Weighted Anderson clusters for the spin-(3/2, 1, 1) Heisenberg double sawtooth chain

Each cell n ∈ ℤ has spins aₙ, bₙ and cₙ of lengths 3/2, 1 and 1 (ħ = 1), and

H = Σₙ [aₙ·bₙ + aₙ·cₙ + bₙ·aₙ₊₁ + cₙ·aₙ₊₁ + 2 aₙ·aₙ₊₁].

Bound the ground-state energy per cell, e, by sharing each coupling among its copies in a finite cluster, equally and then optimally.

Gaps come from the printed, rounded bounds. A tiny safety margin can put a bound just below a level that is a round number.

If the translates of K add up to H, then e is at least K's lowest level. All bounds are verified and rounded outwards. On the consecutive sites a₁, b₁, c₁, a₂, b₂ (written a₁…b₂), equal shares give

K = (1/2) (a₁·b₁ + a₂·b₂) + a₁·c₁ + b₁·a₂ + c₁·a₂ + 2 a₁·a₂.

The lowest sectors of K begin at −8.325 for total spin 0 (7 multiplets), −8.826 for 1 (18), −9.025 for 2 (21) and −8.362 for 3 (17). So e ≥ −9.025.

The lowest multiplet has ⟨a₁·b₁⟩ = 0.80 and ⟨a₂·b₂⟩ = −1.39. To first order, moving part of a positive coupling to a copy with a higher mean raises the level. Optimizing and rounding gives

K = a₁·b₁ + a₁·c₁ + b₁·a₂ + c₁·a₂ + 2 a₁·a₂.

The lowest sectors of K begin at −8.50000 for total spin 0, −8.50000 for 1, −8.5 for 2 and −7.5 for 3. So e ≥ −8.50001. These shares leave b₂ out altogether. This cluster's −8.483 in the table below uses the shares before rounding.

Matrix-product states of bond dimension χ give e ≤ −6.473 (χ = 2), −6.689 (χ = 4), −6.792 (χ = 8), −6.823 (χ = 16), −6.835 (χ = 32) and −6.839 (χ = 48). For 7 of the 11 clusters tried, picked by their results, the table has the lower bound with equal shares, that level's total spin, and the bound with optimized shares. A gap is the distance to −6.839 as a fraction of |e| ≈ 6.839.

cluster | spins | states | equal shares | total spin | gap | optimized | gap | time
a₁…a₂ | 4 | 144 | −8.5 | 1 | 24% | −8.5 | 24% | 0.02 s
a₁…b₂ | 5 | 432 | −9.025 | 2 | 32% | −8.483 | 24% | 0.04 s
c₁…b₃ | 6 | 1296 | −10.209 | 0 | 49% | −8.463 | 24% | 0.1 s
b₁…b₃ | 7 | 3888 | −9.934 | 2 | 45% | −8.421 | 23% | 0.3 s
c₁…c₃ | 7 | 3888 | −9.934 | 2 | 45% | −8.421 | 23% | 0.3 s
a₁…a₃ | 7 | 5184 | −7.500 | 5/2 | 9.7% | −7.310 | 6.9% | 0.3 s
a₁…b₃ | 8 | 15552 | −7.976 | ½ | 17% | −7.310 | 6.9% | 2 s

So −7.310 ≤ e ≤ −6.839. The lower bound comes from the row a₁…a₃, whose shares are listed below. The cluster b₁…b₃, which cuts a₁·b₁, a₁·c₁, a₁·a₂ on the left and a₃·c₃, b₃·a₄, a₃·a₄ on the right, leaves an optimized gap of 1.582, which is 3.4 times the 0.471 of a₁…a₃, which cuts b₀·a₁, c₀·a₁, a₀·a₁ on the left and a₃·b₃, a₃·c₃, a₃·a₄ on the right.

On a₁…a₃, the rounded shares below, listed from left to right, prove e ≥ −7.310. At the optimum, some state of the lowest level gives all copies of a term one mean. The means are uncertified.

term | copies' means at equal shares | new shares | common mean at the optimum | trial state
aₙ·bₙ | −1.17, −0.07 | 0.44, 0.56 | −0.679 | −0.687
aₙ·cₙ | −1.17, −0.07 | 0.44, 0.56 | −0.679 | −0.683
bₙ·aₙ₊₁ | −0.07, −1.17 | 0.56, 0.44 | −0.679 | −0.683
cₙ·aₙ₊₁ | −0.07, −1.17 | 0.56, 0.44 | −0.679 | −0.687
aₙ·aₙ₊₁ | −2.51, −2.51 | 1, 1 | −2.296 | −2.050

With coupling J on aₙ·aₙ₊₁, the cluster a₁…b₂ has these rounded best shares. The upper bounds use χ ≤ 16.

J | equal-share bound | shares of aₙ·bₙ | e ≥ | e ≤
0.5 | −6.936 | 1, 0 | −6.875 | −6.345
1 | −6.703 | 0.75, 0.25 | −6.567 | −5.692
3 | −12.160 | 1, 0 | −11.25 | −9.161
4 | −15.608 | 1, 0 | −15 | −11.775